Ising model on the Kekulé-distorted honeycomb lattice, with J₁, J₂, J₃, W and h

The infinite Kekulé-distorted honeycomb lattice has sites (0,−2), (2,−2), (−2,0), (2,0), (−2,2), (0,2), repeated with periods (7,0) and (0,7), with metric R² = x² + xy + y². Each site has a spin σ = ±1, and H = Σ J σᵢσⱼ + Σ W σᵢσⱼσₖ − Σ h σᵢ, counting each pair once, with couplings labelled by symmetry class. W acts on every image of the triangle (2,0), (5,0), (0,2) (2 per site).

class | R² | example | pairs per site
1 | 4 | (2,0) to (0,2) | 1
2 | 9 | (2,0) to (5,0) | 1/2
3 | 12 | (−2,0) to (0,2) | 1

Bound the ground-state energy per site, E₀, for (J₁, J₂, J₃, W, h) = (8, 5, −2, −4, 1), (5, 3, 2, 3, 23) and (12, −2, 1, 1, 18).

With spatial averages M = ⟨σ⟩, C = ⟨σᵢσⱼ⟩ and T = ⟨σᵢσⱼσₖ⟩, the energy per site is E = J₁C₁ + (1/2)J₂C₂ + J₃C₃ + 2WT − hM. An inequality that holds in every state of a small cluster can be averaged over all the cluster's symmetry images. That makes it a linear constraint on these moments in any configuration, periodic or not. Below, a, b, c, … are the values on a cluster's sites, in order, and brackets give the classes of their pairs. Each step adds a constraint that the last optimum violates, and minimizes E again. The steps were picked from a wider search, with the final certificate known.

For (8, 5, −2, −4, 1), E = −M + 8C₁ + (5/2)C₂ − 2C₃ − 8T. Term by term, E ≥ −43/2 at the moments (M, C₁, C₂, C₃, T) = (1, −1, −1, 1, 1).
On the pair a (2,0), b (5,0) [in class 2], L₁ = ⟨(1−a)(1−b)⟩ = 1 − 2M + C₂ ≥ 0. It was −2 at the last optimum; now linear programming gives E ≥ −41/2 at (0, −1, −1, 1, 1).
On the triangle a (2,0), b (5,0), c (0,2) [ac in class 1; abc in T], ⟨(1−a)(1−b)(1−c) + (1+a)(1−b)(1+c)⟩ = 2 − 2M + 2C₁ − 2T, so L₂ = 1 − M + C₁ − T ≥ 0. It was −1; now E ≥ −39/2 at (−1, −1, −1, 1, 1).
On the sites of L₁, L₃ = ⟨(1+a)(1+b)⟩ = 1 + 2M + C₂ ≥ 0. It was −2; now E ≥ −29/2 at (−1, −1, 1, 1, 1).
On (2,0), (0,2) [in class 1], L₄ = ⟨(1+a)(1+b)⟩ = 1 + 2M + C₁ ≥ 0. It was −2; now E ≥ −79/6 at (−1/3, −1/3, −1/3, 1, 1).
The certificate is E + 79/6 = (22/3)L₂ + (5/2)L₃ + (2/3)L₄ + 2(1 − C₃) + (2/3)(1 − T), in which no term is negative. From above, a search of periodic cells suggests σ = +1 only where x − y ≡ 2, 12, 17, 18 mod 21 (18-site cell). Per cell 12 of 18, 6 of 9 and 0 of 18 pairs are antiparallel, which matches the optimum, so E₀ = −79/6.
Relative to the ordering energy (a uniformly random configuration’s energy minus this one’s), 79/6, the gap went 63%, 56%, 48%, 10%, 0, and dropping one constraint reopens it to 56% (L₂), 13% (L₃) or 10% (L₄). For general couplings the multipliers are (2J₁ + J₂ + h)/3 on L₂, J₂/2 on L₃, (J₁ − J₂ − h)/3 on L₄, −J₃ on (1 − C₃) and (−2J₁ − J₂ − 6W − h)/3 on (1 − T). Varying h alone, the proof holds for −21 ≤ h ≤ 3. Above 3 the structure is beaten by σ = −1 only where x − y ≡ 4, 5 mod 7 (6-site cell), with moments (0, −1, −1, 1, 0).

For (5, 3, 2, 3, 23), E = −23M + 5C₁ + (3/2)C₂ + 2C₃ + 6T. With L₁ to L₄, E ≥ −69/2 at (1, −1, 1, −1, −1).
On the sites of L₄, L₅ = ⟨(1−a)(1−b)⟩ = 1 − 2M + C₁ ≥ 0. It was −2; now E ≥ −49/2 at (1, 1, 1, −1, −1).
On (−2,0), (0,2) [in class 3], L₆ = ⟨(1−a)(1−b)⟩ = 1 − 2M + C₃ ≥ 0. It was −2; now E ≥ −41/2 at (1, 1, 1, 1, −1).
On the sites of L₂, ⟨(1−a)(1−b)(1+c) + (1+a)(1−b)(1−c)⟩ = 2 − 2M − 2C₁ + 2T, so L₇ = 1 − M − C₁ + T ≥ 0. It was −2; now E ≥ −33/2 at (1/3, −1/3, −1/3, −1/3, −1).
On a (2,−2), b (2,0), c (5,0), d (0,2), add these lines, whose means follow the arrows:
  ad → C₃
  abc + bcd → 2T
Over 2⁴ states the least sum is −1, so L₈ = 1 + C₃ + 2T ≥ 0. It was −4/3; now E ≥ −29/2 at (1/2, 0, 0, 0, −1/2).
The certificate is E + 29/2 = (3/2)L₁ + 8L₅ + (1/2)L₆ + 3L₇ + (3/2)L₈. Take σ = −1 only at (−5,−2), (0,−2), (0,2), (5,2), (−5,7), (5,7), with periods (14,0), (0,14) (24-site cell). Per cell 12 of 24, 6 of 12 and 12 of 24 pairs are antiparallel, which matches the optimum, so E₀ = −29/2.
Relative to the ordering energy, 29/2, the gap went 138%, 69%, 41%, 14%, 0, and dropping one constraint reopens it to 10% (L₁), 110% (L₅), 4.6% (L₆), 41% (L₇) or 14% (L₈). The simpler choice of σ = −1 only where x − y ≡ 2, 12, 17, 18 mod 21 (18-site cell) has moments (1/3, −1/3, −1/3, 1, −1), so the certificate's nonzero term is L₆ = 4/3, and it lies (1/2)·(4/3) = 2/3 above the lower bound.

For (12, −2, 1, 1, 18), E = −18M + 12C₁ − C₂ + C₃ + 2T. With L₁ to L₈, E ≥ −14 at (0, −1, 1, −1, 0).
On (2,0), (−2,2), (0,2) [ac, bc in class 1; ab in 3], ⟨(a+b+c)²⟩ = 3 + 4C₁ + 2C₃ ≥ 1, as the sum is odd, so L₉ = 1 + 2C₁ + C₃ ≥ 0. It was −2, but (0, −1, 1, 1, −1) still reaches −14.
On (2,0), (5,0), (0,2) [ab in class 2; abc in T], ⟨(1−a)(1+b)(1−c) + (1+a)(1−b)(1−c)⟩ = 2 − 2M − 2C₂ + 2T, so L₁₀ = 1 − M − C₂ + T ≥ 0. It was −1; now E ≥ −13 at (0, −1, 0, 1, −1).
On the sites of L₂, ⟨(1−a)(1+b)(1−c) + (1+a)(1+b)(1+c)⟩ = 2 + 2M + 2C₁ + 2T, so L₁₁ = 1 + M + C₁ + T ≥ 0. It was −1; now E ≥ −12 at (1/5, −3/5, 1/5, 1/5, −3/5).
On the sites of L₈, add:
  c − (a + b + d) → −2M
  ab + bd → 2C₁
  −bc → −C₂
  ad → C₃
  abc + bcd → 2T
Over 2⁴ states the least sum is −2, so L₁₂ = 2 − 2M + 2C₁ − C₂ + C₃ + 2T ≥ 0. It was −4/5, but (0, −1, 1, 1, 0) still reaches −12.
On a (2,0), b (5,0), c (0,2), d (5,2), e (0,5), add:
  −3(c + d) → −6M
  3(ac + bd) → 6C₁
  −2ce − 4ab → −6C₂
  2de − (ad + bc) → 0, in a further class 5, with R² = 19
  3(abc + abd) → 6T
Over 2⁵ states the least sum is −8, so L₁₃ = 4 − 3M + 3C₁ − 3C₂ + 3T ≥ 0. It was −2; now E ≥ −104/9 at (1/9, −7/9, 1/9, 5/9, −1/3).
The certificate is E + 104/9 = (26/3)L₅ + (2/3)L₉ + (2/3)L₁₁ + (1/3)L₁₂ + (2/9)L₁₃. Take σ = −1 only where x + 2y ≡ 2, 3, 11, 12, 17, 18 mod 21 (18-site cell). Per cell 16 of 18, 4 of 9 and 4 of 18 pairs are antiparallel, which matches the optimum, so E₀ = −104/9.
Relative to the ordering energy, 104/9, the gap went 21%, 21%, 13%, 3.8%, 3.8%, 0, and dropping one constraint reopens it to 50% (L₅), 3.8% (L₉), 3.8% (L₁₁), 1.5% (L₁₂) or 3.8% (L₁₃). For general couplings the multipliers are (J₁ + J₂ − 2J₃ + h)/3 on L₅, (2J₁ − J₂ + 2J₃ − 6W − h)/6 on L₉, (2J₁ + 2J₂ − 4J₃ + 6W − h)/6 on L₁₁, (J₂ + 4J₃ + 6W + h − 2J₁)/6 on L₁₂ and (2J₁ − 4J₂ − 4J₃ − 6W − h)/18 on L₁₃. Varying h alone, the proof holds for 16 ≤ h ≤ 22. Below 16 the structure is beaten by σ = −1 only where 2x + y ≡ 2, 5, 10, 11 mod 14 (12-site cell), with moments (0, −1, 1/3, 1, 0). Above 22 it is beaten by σ = −1 only at (−5,−2), (0,−2), (0,2), (5,2), (−5,7), (5,7), with periods (14,0), (0,14) (24-site cell), with moments (1/2, 0, 0, 0, −1/2).

The searches whose results were kept took 0.6 s.